The best order of 8 unequal ions in a quartic well

8 classical particles move on the x axis: 1 of kind A (charge q = 3, trap energy 0.75x⁴), 3 of kind B (charge q = 4, trap energy x⁴) and 4 of kind C (charge q = 6, trap energy 1.5x⁴). A pair at distance r adds qq′/r. Find the order in the ground state, and enclose its energy E₀.

Bounds, including the cost of other orders, are rounded outwards (lower ones down, upper ones up), and the closest rival's energy down and its slack up. Percentages come from the printed bounds.

In a fixed order each pair energy is convex in x′ − x, so it lies above its tangent at trial positions, a constant force qq′/r². The particles then decouple. With G the net force on one from the others, minimizing qx⁴/4 − Gx gives E ≥ E_trial − Σ [qx⁴/4 − Gx + ¾(G⁴/q)^(1/3)] for that whole order. Take ACCBBCCB at −2.602, −1.914, −1.115, −0.39, 0.251, 0.981, 1.784, 2.515. For each later particle, a row gives the distance, the pair energy and the force on that particle.
A₁ | 0.688, 26.16279, 38.027312 | 1.487, 12.10491, 8.14049 | 2.212, 5.42495, 2.452511 | 2.853, 4.2061, 1.474272 | 3.583, 5.02372, 1.4021 | 4.386, 4.10397, 0.935697 | 5.117, 2.34512, 0.458301
C₂ | 0.799, 45.05632, 56.390889 | 1.524, 15.74803, 10.333354 | 2.165, 11.08545, 5.1203 | 2.895, 12.43523, 4.295417 | 3.698, 9.73499, 2.632502 | 4.429, 5.41883, 1.223488
C₃ | 0.725, 33.10345, 45.659929 | 1.366, 17.56955, 12.86204 | 2.096, 17.17557, 8.194453 | 2.899, 12.41808, 4.283572 | 3.63, 6.61157, 1.821369
B₄ | 0.641, 24.961, 38.940715 | 1.371, 17.50547, 12.768396 | 2.174, 11.03956, 5.077994 | 2.905, 5.50775, 1.895954
B₅ | 0.73, 32.87671, 45.036592 | 1.533, 15.65558, 10.212379 | 2.264, 7.06714, 3.121527
C₆ | 0.803, 44.83188, 55.830486 | 1.534, 15.64537, 10.199069
C₇ | 0.731, 32.83174, 44.913457
particle | G | qx³ | slack
A₁ | −52.890683 | −52.849774 | 1.4×10⁻⁵
C₂ | −41.968638 | −42.07044 | 7.9×10⁻⁵
C₃ | −8.289984 | −8.317175 | 1.7×10⁻⁵
B₄ | −0.237265 | −0.237276 | 3.3×10⁻¹¹
B₅ | 0.026829 | 0.063253 | 0.0010
C₆ | 5.667403 | 5.664457 | 2.5×10⁻⁷
C₇ | 34.059173 | 34.06715 | 5.6×10⁻⁷
B₈ | 63.633165 | 63.631764 | 1.3×10⁻⁸
The rows' pair energies sum to 59.37156 + 99.47885 + 86.87822 + 59.01378 + 55.59943 + 60.47725 + 32.83174, and the trap adds 113.44663. The minimum for ACCBBCCB is therefore in [567.0963, 567.0975].

trial for ACCBBCCB | lower | upper | gap/E₀
equal spacing 0.7 from −2.55, matched to the equilibrium | 488 | 572 | 15%
equilibrium rounded to 0.1 | 535 | 568 | 5.8%
equilibrium rounded to 0.01 | 566.77 | 567.11 | 0.060%
equilibrium rounded to 0.001 | 567.0963 | 567.0975 | 0.00021%

The closest rival, ACCBCBCB, taken at −2.602, −1.913, −1.112, −0.382, 0.362, 1.086, 1.787, 2.515, has the unbalanced forces 0.066, 0.095, −0.214, 0.144, −0.045, −0.069, −0.006, 0.079, so it can't go below its energy less its slack, 567.443 − 0.009 = 567.434. Certifying all 140 orders (up to reflection) at their equilibria, in interval arithmetic, took 0.3 s. The table has the lowest 14 and the highest two.
rank | order | spacings | E, at least
1 | ACCBBCCB | 0.69, 0.80, 0.72, 0.64, 0.73, 0.80, 0.73 | 567.0974
2 | ACCBCBCB | 0.69, 0.80, 0.73, 0.74, 0.72, 0.70, 0.73 | 567.443
3 | ACBCBCCB | 0.69, 0.70, 0.72, 0.74, 0.74, 0.80, 0.73 | 567.492
4 | BCCABCCB | 0.73, 0.80, 0.66, 0.58, 0.73, 0.80, 0.73 | 567.647
5 | ACCCBBCB | 0.69, 0.80, 0.84, 0.74, 0.62, 0.70, 0.73 | 567.665
6 | ABCCBCCB | 0.59, 0.69, 0.82, 0.75, 0.74, 0.81, 0.73 | 567.669
7 | ACCBCCBB | 0.69, 0.80, 0.73, 0.75, 0.83, 0.70, 0.63 | 567.761
8 | ACCCBCBB | 0.69, 0.80, 0.84, 0.75, 0.72, 0.69, 0.63 | 567.842
9 | ACBBCCCB | 0.69, 0.69, 0.62, 0.74, 0.84, 0.81, 0.73 | 567.847
10 | ABCBCCCB | 0.59, 0.69, 0.72, 0.75, 0.85, 0.81, 0.73 | 567.883
11 | BCBCACCB | 0.73, 0.70, 0.72, 0.68, 0.67, 0.80, 0.73 | 567.910
12 | ACBCCBCB | 0.69, 0.70, 0.72, 0.85, 0.73, 0.70, 0.73 | 567.980
13 | BCACBCCB | 0.73, 0.64, 0.66, 0.74, 0.73, 0.80, 0.73 | 568.055
14 | ACCBBBCC | 0.69, 0.80, 0.72, 0.63, 0.62, 0.70, 0.81 | 568.12
139 | CBACCBBC | 0.70, 0.55, 0.65, 0.84, 0.72, 0.60, 0.70 | 571.39
140 | CABCCBBC | 0.64, 0.54, 0.71, 0.84, 0.72, 0.60, 0.70 | 571.48
The first equilibrium's energy is at most 567.0975. So 567.0974 ≤ E₀ ≤ 567.0975, and the ground state is ACCBBCCB. Any inequivalent order costs at least 0.34 more, about 0.060% of E₀.